Weighted cluster bounds for the Hubbard model on a chain with triangles, four-rings and five sites per cell at n = 1

Spin-½ electrons move on an infinite one-dimensional lattice with sites A, B, C, D and E in each cell. Each cell's bonds, with the far end's cell offset in brackets, are of four types:
  α: A–C, A–D, B–C, B–D
  β: A–E, B–E
  γ: C–D
  δ: E–E(1)
Coordination numbers are 3 for A, B, C and D, and 4 for E.

  H = −Σ_bonds t T_ij + Σ_sites U d_i,

with T_ij = Σ_σ (c†_iσ c_jσ + h.c.), n_i = n_i↑ + n_i↓ and d_i = n_i↑ n_i↓. Here t = 1 and U = 2. There is n = 1 electron per site, and e is the ground-state energy per site. How well do clusters of 2 to 8 sites, and stars, bound e from below?

Bounds are rounded outwards (lower ones down, upper ones up), and levels are rounded down unless marked “about”. Unless stated otherwise, gaps and percentages come from the printed numbers.

Single bonds. Sharing each site's terms equally among its bonds writes H − μ Σ n_i, with μ = 1, as a sum of two-site operators h.
  α, 4 per cell (1 = A, 2 = C): h = −T_12 + (2/3)(d_1 + d_2) − (1/3)(n_1 + n_2). With N = 0 to 4 electrons the lowest levels are 0, −4/3, −1/3 − (1/3)√37 ≥ −2.3610, −4/3 and 0.
  β, 2 per cell (1 = A, 2 = E): h = −T_12 + (2/3) d_1 + 0.5 d_2 − (1/3) n_1 − 0.25 n_2. The levels are 0, −7/24 − (1/24)√577 ≥ −1.2926, −7/24 − (1/24)√2353 ≥ −2.3129, −7/24 − (1/24)√577 ≥ −1.2926 and 0.
  γ, 1 per cell (1 = C, 2 = D): the same h as α.
  δ, 1 per cell (1 = E, 2 = E): h = −T_12 + 0.5(d_1 + d_2) − 0.25(n_1 + n_2). The levels are 0, −1.25, −0.25 − 0.25√65 ≥ −2.2656, −1.25 and 0.
A cell has ⟨Σ n_i⟩ = 5, so e ≥ [4 × (−2.361) + 2 × (−2.3129) − 2.361 − 2.2656 + 1 × 5]/5 ≥ −2.7393.

Stars. Give each site its own terms, with μ = 1, and half of each of its bonds. Its neighbours then enter through a single orbital 2, with hopping ½√(Σt²).
  A and B: Σt² = 3 × 1², so h = −√0.75 T_12 + 2 d_1 − n_1, with lowest levels 0, −1.5, −0.5 − 0.5√13 ≥ −2.3028, −1.5 and 0 for N = 0 to 4.
  C and D: Σt² = 3 × 1², so h = −√0.75 T_12 + 2 d_1 − n_1, with lowest levels 0, −1.5, −0.5 − 0.5√13 ≥ −2.3028, −1.5 and 0 for N = 0 to 4.
  E: Σt² = 4 × 1², so h = −T_12 + 2 d_1 − n_1, with lowest levels 0, −0.5 − 0.5√5 ≥ −1.6181, −0.5 − 0.5√17 ≥ −2.5616, −0.5 − 0.5√5 ≥ −1.6181 and 0 for N = 0 to 4.
So e ≥ [2 × (−2.3028) + 2 × (−2.3028) − 2.5616 + 1 × 5]/5 ≥ −1.3546.

Upper bounds come from trial states. Uncorrelated sites, filled at random so as to minimize just the on-site terms, have energy 0. A Hartree–Fock state in a doubled cell (local spins up to 0.25, a net spin of 0.05 per site, densities that differ by up to 0.38 on equivalent sites) gives e ≤ −0.8838. Matrix-product states of bond dimension 16, 40 and 100 give e ≤ −0.9038, −0.9275 and −0.9308. A gap is the distance from a lower bound to −0.9308, relative to the energy 0.9308 gained over the uncorrelated sites.

Anderson's clusters. Averaging a ground state over the lattice's symmetries keeps its energy and gives equivalent terms equal means. The equivalent sites are A ~ B and C ~ D. So if a cluster operator h has the same total coefficient, for each type of term, as one cell of H − μ Σ n_i, then 5e − 5μ = ⟨h⟩, which is at least the lowest level λ of h over all sectors of particle number and Sᶻ. Each bound has its own best μ, and a cluster's means refer to a mixture of the lowest states of h with the right density. Several clusters (I, II, …) may share h, and then their λ add. In equal sharing, each of them counts once for every symmetric copy that it has per cell. The table gives the lower bound on e when each total is shared equally, and when the shares are optimized. Sites are named by position, so B1 is site B of cell 1.
row | sites | shape | bonds | largest sector | equal weights | optimized | gap | seconds
(a) | A0 C0 D0; A0 E0 E1 | triangle; path | 2α 1γ; 1β 1δ | 9 | −1.6771 | −1.6269 | 75% | 0.2
(b) | A0 C0 D0 E0; A0 B0 E0 E1 | triangle, one dangling site; star | 2α 1β 1γ; 2β 1δ | 36 | −1.4384 | −1.3385 | 44% | 0.3
(c) | A0 C0 D0 E0 E1 | triangle, two dangling sites | 2α 1β 1γ 1δ | 100 | −1.3459 | −1.3414 | 44% | 0.1
(d) | A0 B0 C0 D0 E0 E1 | two triangles, two 4-rings, one dangling site | 4α 2β 1γ 1δ | 400 | −1.0675 | −1.0641 | 14% | 0.3
(e) | A0 B0 C0 D0 E0 A1 E1 | two triangles, two 4-rings, two dangling sites | 4α 3β 1γ 1δ | 1225 | −1.1051 | −1.0552 | 13% | 1
(f) | E0 A1 B1 C1 D1 E1 E2 | two triangles, two 4-rings, two dangling sites | 4α 2β 1γ 2δ | 1225 | −0.9952 | −0.9844 | 5.8% | 1
(g) | A0 B0 C0 D0 E0 A1 B1 E1 | two triangles, two 4-rings, three dangling sites | 4α 4β 1γ 1δ | 4900 | −1.1013 | −1.0485 | 13% | 5
(h) | A0 E0 A1 B1 C1 D1 E1 E2 | two triangles, two 4-rings, three dangling sites | 4α 3β 1γ 2δ | 4900 | −1.0999 | −0.9839 | 5.7% | 7
With equal weights (e), (g) and (h) each lose to some smaller cluster. Optimized, (f) with 7 sites beats every equal-weight row.

Number the sites as listed, from 1. Row (a) has bonds α 12 13, γ 23 in I and β 12, δ 23 in II. Its optimized weights, at μ = 1.5, round to
  h on I = −4(T_12 + T_13)/2 − T_23 + 2.71 d_1 + 4(d_2 + d_3)/2 − 2.43 n_1 − 3(n_2 + n_3)/2.
  h on II = −2 T_12 − T_23 + 1.29 d_1 + 2.07 d_2 − 0.07 d_3 − 0.57 n_1 − 1.53 n_2 + 0.03 n_3.
With 0, 1, 2, … electrons the lowest levels are about 0.00, −5.29, −9.817, −9.820, −8.82, −6.90, −4.15 on I; 0.00, −3.30, −5.813, −5.815, −5.814, −3.66, −0.85 on II. The proved minima give e ≥ [−9.8203 − 5.8146 + 1.5 × 5]/5 ≥ −1.6270. A separate certificate, not shown, has less rounded coefficients, and its own minima over all particle numbers give −1.6269.

Row (b) has bonds α 12 13, β 14, γ 23 in I and β 13 23, δ 34 in II. Its optimized weights, at μ = 1.63, round to
  h on I = −4(T_12 + T_13)/2 − 0.77 T_14 − T_23 + 4 d_1 + 4(d_2 + d_3)/2 − 0.13 d_4 − 3.26 n_1 − 3.26(n_2 + n_3)/2 + 0.2 n_4.
  h on II = −1.23(T_13 + T_23)/2 − T_34 + 1.68 d_3 + 0.45 d_4 − 1.52 n_3 − 0.31 n_4.
The levels are about 0.00, −5.85, −10.60, −10.773, −10.775, −10.779, −9.79, −7.86, −4.77 on I; 0.00, −2.34, −3.98, −4.068, −4.068, −4.068, −4.068, −2.98, −1.53 on II. The proved minima give e ≥ [−10.7786 − 4.0678 + 1.63 × 5]/5 ≥ −1.3393. A separate certificate with less rounded coefficients gives −1.3385.

Row (d) has bonds α 13 14 23 24, β 15 25, γ 34, δ 56. Its optimized weights, at μ = 1.3, round to
  h = −4(T_13 + T_14 + T_23 + T_24)/4 − 2(T_15 + T_25)/2 − T_34 − T_56 + 4(d_1 + d_2)/2 + 4(d_3 + d_4)/2 + 1.68 d_5 + 0.32 d_6 − 2.6(n_1 + n_2)/2 − 2.6(n_3 + n_4)/2 − 0.81 n_5 − 0.49 n_6.
The levels are about 0.00, −4.14, −7.93, −9.58, −10.89, −11.821, −11.820, −11.45, −11.00, −10.26, −8.69, −6.01, −3.00. The proved minimum gives e ≥ [−11.8209 + 1.3 × 5]/5 ≥ −1.0642. A separate certificate with less rounded coefficients gives −1.0641.

Row (h) has bonds α 35 36 45 46, β 12 37 47, γ 56, δ 27 78. In its certificate, at μ = 1.35, h is the sum over rows of the coefficient times the average of the operators.
operators | equal share | mean at equal shares (uncertified) | optimized coefficient, rounded
T_ij on β bonds, total −2:
  T_12 | 1/3 | 1.72 | −0.02
  T_37, T_47 | 2/3 | 0.59 | −1.98
T_ij on δ bonds, total −1:
  T_27 | 1/2 | 0.73 | −0.51
  T_78 | 1/2 | 1.48 | −0.49
d_i on A and B, total 4:
  d_1 | 1/3 | 0.22 | 0
  d_3, d_4 | 2/3 | 0.39 | 4
d_i on E, total 2:
  d_2 | 1/3 | 0.16 | 0.21
  d_7 | 1/3 | 0.26 | 1.61
  d_8 | 1/3 | 0.13 | 0.18
n_i on A and B, total −2.7:
  n_1 | 1/3 | 1.11 | 0
  n_3, n_4 | 2/3 | 1.32 | −2.7
n_i on E, total −1.35:
  n_2 | 1/3 | 0.95 | −0.16
  n_7 | 1/3 | 1.09 | −1.05
  n_8 | 1/3 | 0.91 | −0.14
The terms that leave no choice add −4(T_35 + T_36 + T_45 + T_46)/4 − T_56 + 4(d_5 + d_6)/2 − 2.7(n_5 + n_6)/2.
The levels are about 0.00, −4.18, −8.02, −9.52, −10.56, −11.51, −11.637, −11.674, −11.674, −11.669, −11.663, −11.34, −10.94, −10.35, −8.86, −6.34, −3.50. The proved minimum gives e ≥ [−11.6742 + 1.35 × 5]/5 ≥ −0.9849. A separate certificate with less rounded coefficients gives −0.9839. Equal weights let ⟨T_12⟩ exceed ⟨T_37⟩ by 1.13, and the optimum brings both to about 0.76. Site 1 ends up nearly unused.

Reweighting (h) gains 0.1160, or 69% of its gap at equal weights. By the unrounded bounds of separate runs, reweighting only T_ij gives 67% of that gain, only n_i gives 13% and only d_i gives 13%. Reweighting all but T_ij gives 15%, all but n_i gives 75% and all but d_i gives 68%.

The gap 0.0531 of (h) splits among the terms of H by the difference of their uncertified means:
term | coefficient per site | mean in the bound | in the best trial state | part of the gap
T_ij on α bonds | −0.8 | 0.7210 | 0.6931 | 0.022
T_ij on β bonds | −0.4 | 0.7611 | 0.7664 | −0.002
T_ij on γ bonds | −0.2 | 1.4530 | 1.4694 | −0.003
T_ij on δ bonds | −0.2 | 1.1000 | 0.8731 | 0.045
d_i on A and B | 0.8 | 0.2716 | 0.2545 | −0.014
d_i on C and D | 0.8 | 0.0953 | 0.0974 | 0.002
d_i on E | 0.4 | 0.2861 | 0.2930 | 0.003

Result: −0.9839 ≤ e ≤ −0.9308, a gap of 5.7%. The lower bound comes from the separate certificate for row (h). The best mean-field energy found, −0.8838, is too high by 0.0470 to 0.1001.